A rational local energy for a sum of exponentials

(a) A particle in three dimensions has H = −∇² + V with V = −8e^(−r) + e^(−3r) (ħ²/2m = 1). E₀ is its lowest energy. Bound E₀ by Barta's inequality, with a polynomial factor in the positive function, and by a trial state.
(b) As in (a), with V = −8e^(−r) + 2e^(−3r).
(c) As in (a), with V = −8e^(−r) + 6e^(−3r).

Bounds are rounded outwards (lower ones down, upper ones up). Gaps and percentages come from the rounded numbers as printed.

(a) The ground state has no node, so work among s states. On u = rψ, with u(0) = 0, H acts as −u″ + Vu. Put z = 1 − e^(−r) ∈ (0, 1), so that z′ = 1 − z and V = −7 + 5z + 3z² − z³.

If u > 0 and U = Hu/u, the energy of any gu is ∫u²(g′² + Ug²), so E₀ ≥ inf U.

Take u = φ = z e^(−r). Then
  u′/φ = 1/z − 2
  u″/φ = 4 − 3/z
  U = 3/z − 11 + 5z + 3z² − z³
  z(U + 11/5) = 3 − 44z/5 + 5z² + 3z³ − z⁴ = z(z − 1/2)²(2 − z) + (29/4)(z − 93/145)² + 51/2900 ≥ 0
so E₀ ≥ −11/5 = −2.2.

Take u = (1 + 3z/2)φ with φ = z e^(−r). Then
  u′/φ = 1/z + 1 − 9z/2
  u″/φ = 27z/2 − 11
  U = (4 − 19z + 21z²/2 + 7z³/2 − 3z⁴/2)/(1 + 3z/2)
  (2 + 3z)(U + 5/3) = 34/3 − 33z + 21z² + 7z³ − 3z⁴ = z(z − 1/2)²(4 − 3z) + (51/2)(z − 2/3)² + z²/4 ≥ 0
so E₀ ≥ −5/3 > −1.667.

Upper bound, from the last function. Averaging over the normalized φ², ⟨zⁿ⁺¹⟩/⟨zⁿ⟩ = (n + 3)/(n + 5), so ⟨1/z²⟩ = 6, ⟨1/z⟩ = 2, ⟨z⟩ = 3/5, ⟨z²⟩ = 2/5, ⟨z³⟩ = 2/7, ⟨z⁴⟩ = 3/14 and ⟨z⁵⟩ = 1/6. Then
  norm = ⟨1 + 3z + 9z²/4⟩ = 1 + 9/5 + 9/10 = 37/10
  kinetic = ⟨1/z² + 2/z − 8 − 9z + 81z²/4⟩ = 6 + 4 − 8 − 27/5 + 81/10 = 47/10
  potential = ⟨−7 − 16z + 9z²/4 + 77z³/4 + 15z⁴/4 − 9z⁵/4⟩ = −7 − 48/5 + 9/10 + 11/2 + 45/56 − 3/8 = −342/35
and E₀ ≤ (47/10 − 342/35)/(37/10) = −355/259 < −1.370.

So −1.667 ≤ E₀ ≤ −1.370, a gap of 21% of the binding energy. Numerically (uncertified) E₀ ≈ −1.3843. On the same scale the lower bounds −2.200 and −1.667 miss it by 59% and 20%, and the upper by 1.0%.

(b) Put z = 1 − e^(−r) ∈ (0, 1), so that z′ = 1 − z and V = −6 + 2z + 6z² − 2z³.

Take u = φ = z e^(−r/2). Then
  u′/φ = 1/z − 3/2
  u″/φ = 9/4 − 2/z
  U = 2/z − 33/4 + 2z + 6z² − 2z³
  z(U + 41/20) = 2 − 31z/5 + 2z² + 6z³ − 2z⁴ = (z − 1/2)²[z(4 − 2z) + 8/5] + (49/10)(z − 4/7)² ≥ 0
so E₀ ≥ −41/20 = −2.05.

Take u = (1 + 3z/2)φ with φ = z e^(−r). Then
  u′/φ = 1/z + 1 − 9z/2
  u″/φ = 27z/2 − 11
  U = (5 − 41z/2 + 9z² + 7z³ − 3z⁴)/(1 + 3z/2)
  (2 + 3z)(U + 8/5) = 66/5 − 181z/5 + 18z² + 14z³ − 6z⁴ = 6z(z − 2/3)²(1 − z) + (86/3)(z − 583/860)² + 671/25800 ≥ 0
so E₀ ≥ −8/5 = −1.6.

Upper bound, from the last function. Averaging over the normalized φ², ⟨zⁿ⁺¹⟩/⟨zⁿ⟩ = (n + 3)/(n + 5), so ⟨1/z²⟩ = 6, ⟨1/z⟩ = 2, ⟨z⟩ = 3/5, ⟨z²⟩ = 2/5, ⟨z³⟩ = 2/7, ⟨z⁴⟩ = 3/14 and ⟨z⁵⟩ = 1/6. Then
  norm = ⟨1 + 3z + 9z²/4⟩ = 1 + 9/5 + 9/10 = 37/10
  kinetic = ⟨1/z² + 2/z − 8 − 9z + 81z²/4⟩ = 6 + 4 − 8 − 27/5 + 81/10 = 47/10
  potential = ⟨−6 − 16z − 3z²/2 + 41z³/2 + 15z⁴/2 − 9z⁵/2⟩ = −6 − 48/5 − 3/5 + 41/7 + 45/28 − 3/4 = −332/35
and E₀ ≤ (47/10 − 332/35)/(37/10) = −335/259 < −1.293.

So −1.600 ≤ E₀ ≤ −1.293, a gap of 23% of the binding energy. Numerically (uncertified) E₀ ≈ −1.3155. On the same scale the lower bounds −2.050 and −1.600 miss it by 56% and 22%, and the upper by 1.7%.

(c) Put z = 1 − e^(−r) ∈ (0, 1), so that z′ = 1 − z and V = −2 − 10z + 18z² − 6z³.

Take u = φ = z e^(−r/2). Then
  u′/φ = 1/z − 3/2
  u″/φ = 9/4 − 2/z
  U = 2/z − 17/4 − 10z + 18z² − 6z³
  z(U + 7/4) = 2 − 5z/2 − 10z² + 18z³ − 6z⁴ = z(z − 3/5)²(54/5 − 6z) + (128/25)(z − 5/8)² + 3z/250 ≥ 0
so E₀ ≥ −7/4 = −1.75.

Take u = (1 + 5z/4)φ with φ = z e^(−3r/4). Then
  u′/φ = 1/z + 3/4 − 55z/16
  u″/φ = 605z/64 − 131/16
  U = (99/16 − 1405z/64 + 11z²/2 + 33z³/2 − 15z⁴/2)/(1 + 5z/4)
  (4 + 5z)(U + 57/40) = 609/20 − 1291z/16 + 22z² + 66z³ − 30z⁴ = (z − 2/3)²[(1 − z)(4 + 30z) + 58] + 8(z − 3/5)² + 13/900 + 17z/720 ≥ 0
so E₀ ≥ −57/40 = −1.425.

Take u = (1 + 11z/16 + 41z²/16)φ with φ = z e^(−r). Then
  u′/φ = 1/z − 5/8 + 45z/8 − 41z²/4
  u″/φ = −13/(8z) + 25/2 − 381z/8 + 41z²
  U = (13/(8z) − 29/2 + 145z/4 − 35z² − 77z³/4 + 42z⁴ − 123z⁵/8)/(1 + 11z/16 + 41z²/16)
  z(16 + 11z + 41z²)(U + 9/8) = 26 − 214z + 4739z²/8 − 4111z³/8 − 308z⁴ + 672z⁵ − 246z⁶ = (z − 1/3)²[(z − 3/4)²[(1 − z)(107 + 246z) + 2383/8] + (699229/266112 − 91z/36)] + (5547/4928)(z − 695/1161)² ≥ 0
so E₀ ≥ −9/8 = −1.125.

Upper bound. The mean energy of any trial state is at least E₀. The state u = z e^(−ar) has ⟨zⁿ⁺¹⟩/⟨zⁿ⟩ = (n + 3)/(2a + n + 3), and kinetic energy a(a + 1). So ⟨H⟩ = a(a + 1) − 2 − 30/(2a + 3) + 108/((a + 2)(2a + 3)) − 180/((a + 2)(2a + 3)(2a + 5)), which has a minimum near a = 0.552, and a = 1/2 gives E₀ ≤ 3/4 − 2 − 15/2 + 54/5 − 3 = −19/20 = −0.95.

A more flexible state does better. Take u = (1 + 3z)φ with φ = z e^(−5r/6), so that u′/φ = 1/z + 25/6 − 17z/2. Averaging over the normalized φ², ⟨zⁿ⁺¹⟩/⟨zⁿ⟩ = 3(n + 3)/(3n + 14), so ⟨1/z²⟩ = 44/9, ⟨1/z⟩ = 11/6, ⟨z⟩ = 9/14, ⟨z²⟩ = 54/119, ⟨z³⟩ = 81/238, ⟨z⁴⟩ = 729/2737 and ⟨z⁵⟩ = 2187/10166. Then
  norm = ⟨1 + 6z + 9z²⟩ = 1 + 27/7 + 486/119 = 152/17
  kinetic = ⟨1/z² + 25/(3z) + 13/36 − 425z/6 + 289z²/4⟩ = 44/9 + 275/18 + 13/36 − 1275/28 + 459/14 = 70/9
  potential = ⟨−2 − 22z − 60z² + 12z³ + 126z⁴ − 54z⁵⟩ = −2 − 99/7 − 3240/119 + 486/119 + 13122/391 − 59049/5083 = −36298/2093
and E₀ ≤ (70/9 − 36298/2093)/(152/17) < −1.069.

So −1.125 ≤ E₀ ≤ −1.069, a gap of 5.2% of the binding energy. Numerically (uncertified) E₀ ≈ −1.0788. On the same scale the lower bounds −1.750, −1.425 and −1.125 miss it by 62%, 32% and 4.3%, and the upper bounds −0.950 and −1.069 by 12% and 0.91%.